Nine impenetrable particles of unequal masses

Point particles of masses 3, 2, 1, 2, 3, 2, 1, 3 and 3 keep that order in a hard box of length 1. H = −Σ(1/mᵢ)∂ᵢ², and ψ vanishes at every contact, so this is a billiard in a 9-simplex. Bound its ground energy E, in units of π².

Bounds are rounded outwards (lower ones down, upper ones up). Percentages come from the printed bounds.

Equal masses m are free fermions with E = 285/m, and adding mass lowers E, so 95 ≤ E ≤ 285.

Let s₀, …, s₉ be the gaps. Their product φ is positive, and its local energy Hφ/φ, whose minimum is a lower bound (Barta), is 2/(3s₀s₁) + 1/(s₁s₂) + 2/(s₂s₃) + 1/(s₃s₄) + 2/(3s₄s₅) + 1/(s₅s₆) + 2/(s₆s₇) + 2/(3s₇s₈) + 2/(3s₈s₉). Apply AM–GM with the weights (6, 5, 8, 5, 4, 5, 8, 3, 6)/50. The resulting monomial is least at s = (6, 11, 13, 13, 9, 9, 13, 11, 9, 6)/100, so π²E ≥ 8×50³/(6¹²·8¹⁶·9³⁰·10¹⁵·11²²·12⁴·13³⁹·18¹²)^(1/50), or E ≥ 87.64.

Dropping the kinetic energy of every (k + 1)-th particle turns it into a wall that may stand anywhere. A block between walls costs e/length², and by Hölder the blocks together cost at least (Σ∛e)³. Unequal blocks are triangles and tetrahedra, certified by finite elements. Their e and all cube roots are rounded down.

k | frozen particles | blocks' masses and e | cost
1 | 1, 3, 5, 7, 9 | (2) 1/2; (2) 1/2; (2) 1/2; (3) 1/3 | (0.793 + 0.793 + 0.793 + 0.693)³ ≥ 28.99
1 | 2, 4, 6, 8 | (3) 1/3; (1) 1; (3) 1/3; (1) 1; (3) 1/3 | (0.693 + 1 + 0.693 + 1 + 0.693)³ ≥ 67.86
2 | 1, 4, 7 | (2, 1) 3.643; (3, 2) 2.062; (3, 3) 5/3 | (1.538 + 1.272 + 1.185)³ ≥ 63.76
2 | 2, 5, 8 | (3) 1/3; (1, 2) 3.643; (2, 1) 3.643; (3) 1/3 | (0.693 + 1.538 + 1.538 + 0.693)³ ≥ 88.83
2 | 3, 6, 9 | (3, 2) 2.062; (2, 3) 2.062; (1, 3) 3.111 | (1.272 + 1.272 + 1.459)³ ≥ 64.14
3 | 1, 5, 9 | (2, 1, 2) 8.892; (2, 1, 3) 7.924 | (2.071 + 1.993)³ ≥ 67.12
3 | 2, 6 | (3) 1/3; (1, 2, 3) 8.116; (1, 3, 3) 7.330 | (0.693 + 2.009 + 1.942)³ ≥ 100.1
3 | 3, 7 | (3, 2) 2.062; (2, 3, 2) 6.265; (3, 3) 5/3 | (1.272 + 1.843 + 1.185)³ ≥ 79.50
3 | 4, 8 | (3, 2, 1) 8.116; (3, 2, 1) 8.116; (3) 1/3 | (2.009 + 2.009 + 0.693)³ ≥ 104.5

Each particle moves in k of its k + 1 rows, so E ≥ 28.99 + 67.86 ≥ 96.85, E ≥ (63.76 + 88.83 + 64.14)/2 ≥ 108.3 and E ≥ (67.12 + 100.1 + 79.50 + 104.5)/3 ≥ 117.0. From above, try Πsᵃ, with a power a for each gap.

gap | adjacent Σ1/m | a | Σ(1/m)/(2a − 1) | mean s
s₀ | 1/3 | 1 | 1/3 | 3/36 = 0.083
s₁ | 1/3 + 1/2 = 5/6 | 5/4 | 5/9 | 3.5/36 = 0.097
s₂ | 1/2 + 1 = 3/2 | 3/2 | 3/4 | 4/36 = 0.111
s₃ | 1 + 1/2 = 3/2 | 3/2 | 3/4 | 4/36 = 0.111
s₄ | 1/2 + 1/3 = 5/6 | 5/4 | 5/9 | 3.5/36 = 0.097
s₅ | 1/3 + 1/2 = 5/6 | 5/4 | 5/9 | 3.5/36 = 0.097
s₆ | 1/2 + 1 = 3/2 | 3/2 | 3/4 | 4/36 = 0.111
s₇ | 1 + 1/3 = 4/3 | 3/2 | 2/3 | 4/36 = 0.111
s₈ | 1/3 + 1/3 = 2/3 | 5/4 | 4/9 | 3.5/36 = 0.097
s₉ | 1/3 | 1 | 1/3 | 3/36 = 0.083

With Σ(2a + 1) = 36 and the fourth column's sum, Dirichlet's integral gives π²E ≤ 35×34×(205/36)/4. A polynomial factor improves on it:

degree | terms | E ≤ | excess over 117.0 | time
0 | 1 | 171.7 | 47% | 7 ms
1 | 10 | 168.8 | 44% | 7 ms
2 | 55 | 156.1 | 33% | 10 ms
3 | 220 | 152.3 | 30% | 0.1 s

So 117.0 ≤ E ≤ 152.3, where the lower bound is that of k = 3. The last trial state has the mean gaps (0.074, 0.098, 0.118, 0.118, 0.099, 0.098, 0.117, 0.113, 0.091, 0.074).